The mixture A₅B₃C in a one-dimensional trap, with Gaussian forces

Five bosons A of mass 3, three bosons B of mass 1 and one particle C of mass 3 move in ℝ, each with p²/2m + ½mx² (ħ = ω = 1). A pair at distance r has V = −0.5 exp(−r²) for AA, V = −exp(−r²) for AB, V = 2 exp(−r²) for AC, V = −exp(−r²) for BB and V = exp(−r²) for BC. E is the ground-state energy.

Bounds, including those on the pairs' levels, are rounded outwards (lower ones down, upper ones up). The gap and percentages come from the printed numbers.

The total mass is 15 + 3 + 3 = 21. Post's identity makes H − 1/2 a sum of pair terms ½wp² + ½kr² + V, with k = mm′/21 and w = (m + m′)²/(21mm′). Bazley's projection certifies their levels.
pair | number | k | w | √(wk) | first order | level ≥
AA | 10 | 3/7 | 4/21 | 0.2857 | 0.1429 − 0.3873 | −0.2617
AB | 15 | 1/7 | 16/63 | 0.19048 | 0.0952 − 0.6547 | −0.6747
AC | 5 | 3/7 | 4/21 | 0.2857 | 0.1429 + 1.5492 | 0.9771
BB | 3 | 1/21 | 4/21 | 0.09524 | 0.0476 − 0.5774 | −0.7226
BC | 3 | 1/7 | 16/63 | 0.19048 | 0.0952 + 0.6547 | 0.4558
So E ≥ 0.5 − 10 × 0.2617 − 15 × 0.6747 + 5 × 0.9771 − 3 × 0.7226 + 3 × 0.4558 = −8.1524.

The internal kinetic energy of A₅ and B₃ can be reshared, since any normalized mix of pᵢ − P/N, pⱼ − P′/N′ and two species' relative momentum is conjugate to r, with P and P′ their total momenta. A share s from N bosons of total mass M gives like pairs w = 4s/M, and n unlike pairs √w = Σ√(s(N − 1)²/Mn) + √((M + M′)²/21MM′n). A gives 0.51 (was 5/7) to AA, 0.351 (was 1/7) to AB and 0.139 (was 1/7) to AC; B gives 0.641 (was 5/7) to AB, 0.305 (was 1/7) to BB and 0.054 (was 1/7) to BC (0.59 s to optimize).
pair | w, rounded down | √(wk) | first order | level ≥
AA | 0.51 × 4/15 ≥ 0.13600 | 0.2414 | 0.1207 − 0.3999 | −0.2960
AB | [√(0.351 × 16/225) + √(0.641 × 4/45) + √(4/175)]² ≥ 0.30016 | 0.20707 | 0.1035 − 0.6389 | −0.6503
AC | [√(0.139 × 16/75) + √(12/175)]² ≥ 0.18841 | 0.2842 | 0.1421 + 1.5509 | 0.9757
BB | 0.305 × 4/3 ≥ 0.40666 | 0.1392 | 0.0696 − 0.5049 | −0.6175
BC | [√(0.054 × 4/9) + √(4/63)]² ≥ 0.16556 | 0.1538 | 0.0769 + 0.6940 | 0.4230
Now E ≥ 0.5 − 10 × 0.2960 − 15 × 0.6503 + 5 × 0.9757 − 3 × 0.6175 + 3 × 0.4230 = −7.9195.

From above take exp(−½Σar²), with a = 0.75 for AA, 0.45 for AB, 0.057 for AC, 0.25 for BB and 0 for BC. A pair has ⟨r²⟩ = (1/2)R and ⟨exp(−r²)⟩ = (1 + R)^(−1/2), where R is its resistance in a network of conductances a. Modes within A have stiffness 5 × 0.75 + 3 × 0.45 + 1 × 0.057 = 5.157 and within B have stiffness 5 × 0.45 + 3 × 0.25 + 1 × 0 = 3. Energies are rounded up.
pair | R | (1/4)a(1/m + 1/m′) | (1/4)kR | ⟨V⟩ | all such pairs
AA | 2/5.157 ≈ 0.3878 | 0.1250 | 0.0416 | −0.4244 | −2.5780
AB | (4/5)/5.157 + (2/3)/3 + 1/6.750 ≈ 0.5255 | 0.1500 | 0.0188 | −0.8096 | −9.6120
AC | (4/5)/5.157 + 1/0.2850 ≈ 3.664 | 0.0095 | 0.3926 | 0.9261 | 6.6410
BB | 2/3 ≈ 0.6667 | 0.1250 | 0.0080 | −0.7745 | −1.9245
BC | (2/3)/3 + 1/0.2735 ≈ 3.879 | 0 | 0.1386 | 0.4528 | 1.7742
With the centre of mass, E ≤ −5.1993.

So −7.9195 ≤ E ≤ −5.1993. The gap 2.7202 is 11% of the trial state's Σ|⟨V⟩| = 24.7, and resharing closed 8% of Post's. Gaussians of the unrounded widths overshoot the reshared levels by totals of 0.0087 for AA, 0.0344 for AB, 1.7793 for AC, 0.0105 for BB and 0.5372 for BC, leaving 0.3501 for the trial state's extra kinetic energy and rounding. Attraction wins, as E is below the free 4.5. Without the trap this state has internal energy −8.800 or less, so some of the atoms bind by themselves.

Changing only AB gives:
V for AB | A's share to AB | Post | reshared | upper
exp(−r²) | 0.17 | 8.805 | 9.024 | 14.316
−0.5 exp(−r²) | 0.22 | −2.075 | −1.886 | 0.744
−2 exp(−r²) | 0.525 | −21.027 | −20.486 | −17.651